Matching powers in a factorization for a cosine potential between two walls

(a) A particle on 0 < θ < π, with ψ = 0 at both ends, has H = −d²/dθ² + V with V = −175/32 + (33/4) cos θ − (11/2) cos 2θ + (3/4) cos 3θ − (1/32) cos 4θ (ħ²/2m = 1). E₀ is its lowest energy. Choose the factorization so as to cancel as much of V as possible. Does it give E₀ exactly?
(b) As in (a), with V = −51/8 + (15/2) cos θ − (13/2) cos 2θ + (3/2) cos 3θ − (1/8) cos 4θ.
(c) As in (a), with V = −75/8 + (9/2) cos θ − (21/2) cos 2θ + (9/2) cos 3θ − (9/8) cos 4θ.

Bounds are rounded outwards (lower ones down, upper ones up). Percentages come from the rounded numbers as printed.

(a) Writing ψ = f(θ) sin θ turns H into −∇² + V on f, where ∇²f = f″ + 2f′ cot θ, with weight sin²θ, and V gains the constant 1. With c = cos θ ∈ [−1, 1] and the constant 1 included, V = −c⁴/4 + 3c³ − 43c²/4 + 6c + 1.

For real W(θ), integrating ‖f′ + Wf‖² by parts gives H = A†A + U, with A = d/dθ + W and U = V + div W − W², where div W = W′ + 2W cot θ. As A†A ≥ 0, E₀ ≥ inf U, and a number lies under U if the difference can be written with no negative term. Take W = (ac + b) sin θ, and cancel the coefficients in U of
  c⁴: a² − 1/4 = 0, take a = 1/2
  c³: 2ab + 3 = b + 3 = 0, so b = −3

With W = (c/2 − 3) sin θ,
  div W = 2c² − 9c − 1/2 and W² = −c⁴/4 + 3c³ − 35c²/4 − 3c + 9
  U = −17/2
is constant. A annihilates χ = exp(−∫W), and χ is smooth and bounded. So E₀ = −17/2 exactly.

For comparison: take f = 1 − 5c + 6c², so that f′ = (5 − 12c) sin θ. Averaging over the normalized measure, ⟨cⁿ⁺²⟩/⟨cⁿ⟩ = (n + 1)/(n + 4) and odd moments vanish, so ⟨c²⟩ = 1/4, ⟨c⁴⟩ = 1/8, ⟨c⁶⟩ = 5/64 and ⟨c⁸⟩ = 7/128. Then
  norm = ⟨36c⁴ − 60c³ + 37c² − 10c + 1⟩ = 9/2 + 37/4 + 1 = 59/4
  kinetic = ⟨−144c⁴ + 120c³ + 119c² − 120c + 25⟩ = −18 + 119/4 + 25 = 147/4
  potential = ⟨−9c⁸ + 123c⁷ − 2305c⁶/4 + 1949c⁵/2 − 752c⁴ + 545c³/2 − 135c²/4 − 4c + 1⟩ = −63/128 − 11525/256 − 94 − 135/16 + 1 = −37619/256
and E₀ ≤ (147/4 − 37619/256)/(59/4) = −28211/3776 < −7.471. That is too high by 8.9% of the zero-point energy (11.5).

(b) With c = cos θ ∈ [−1, 1] and the constant 1 included, V = −c⁴ + 6c³ − 12c² + 3c + 1.

Take W = (ac + b) sin θ, and cancel the coefficients in U of
  c⁴: a² − 1 = 0, take a = 1
  c³: 2ab + 6 = 2b + 6 = 0, so b = −3

With W = (c − 3) sin θ,
  div W = 4c² − 9c − 1 and W² = −c⁴ + 6c³ − 8c² − 6c + 9
  U = −9
is constant. A annihilates χ = exp(−∫W), and χ is smooth and bounded. So E₀ = −9 exactly.

For comparison: take f = 1 − 6c + 8c², so that f′ = (6 − 16c) sin θ. Averaging over the normalized measure, ⟨cⁿ⁺²⟩/⟨cⁿ⟩ = (n + 1)/(n + 4) and odd moments vanish, so ⟨c²⟩ = 1/4, ⟨c⁴⟩ = 1/8, ⟨c⁶⟩ = 5/64 and ⟨c⁸⟩ = 7/128. Then
  norm = ⟨64c⁴ − 96c³ + 52c² − 12c + 1⟩ = 8 + 13 + 1 = 22
  kinetic = ⟨−256c⁴ + 192c³ + 220c² − 192c + 36⟩ = −32 + 55 + 36 = 59
  potential = ⟨−64c⁸ + 480c⁷ − 1396c⁶ + 1668c⁵ − 921c⁴ + 210c³ + 4c² − 9c + 1⟩ = −7/2 − 1745/16 − 921/8 + 1 + 1 = −3611/16
and E₀ ≤ (59 − 3611/16)/22 = −2667/352 < −7.57. That is too high by 11% of the zero-point energy (13.0).

(c) With c = cos θ ∈ [−1, 1] and the constant 1 included, V = −9c⁴ + 18c³ − 12c² − 9c + 1.

Take W = (ac + b) sin θ, and cancel the coefficients in U of
  c⁴: a² − 9 = 0, take a = 3
  c³: 2ab + 18 = 6b + 18 = 0, so b = −3

With W = (3c − 3) sin θ,
  div W = 12c² − 9c − 3 and W² = −9c⁴ + 18c³ − 18c + 9
  U = −11
is constant. A annihilates χ = exp(−∫W), and χ is smooth and bounded. So E₀ = −11 exactly.

For comparison: take f = 1 + 58c, so that f′ = −58 sin θ. Averaging over the normalized measure, ⟨cⁿ⁺²⟩/⟨cⁿ⟩ = (n + 1)/(n + 4) and odd moments vanish, so ⟨c²⟩ = 1/4, ⟨c⁴⟩ = 1/8 and ⟨c⁶⟩ = 5/64. Then
  norm = ⟨3364c² + 116c + 1⟩ = 841 + 1 = 842
  kinetic = ⟨−3364c² + 3364⟩ = −841 + 3364 = 2523
  potential = ⟨−30276c⁶ + 59508c⁵ − 38289c⁴ − 31650c³ + 2308c² + 107c + 1⟩ = −37845/16 − 38289/8 + 577 + 1 = −105175/16
and E₀ ≤ (2523 − 105175/16)/842 < −4.8. That is too high by 33% of the zero-point energy (19.0).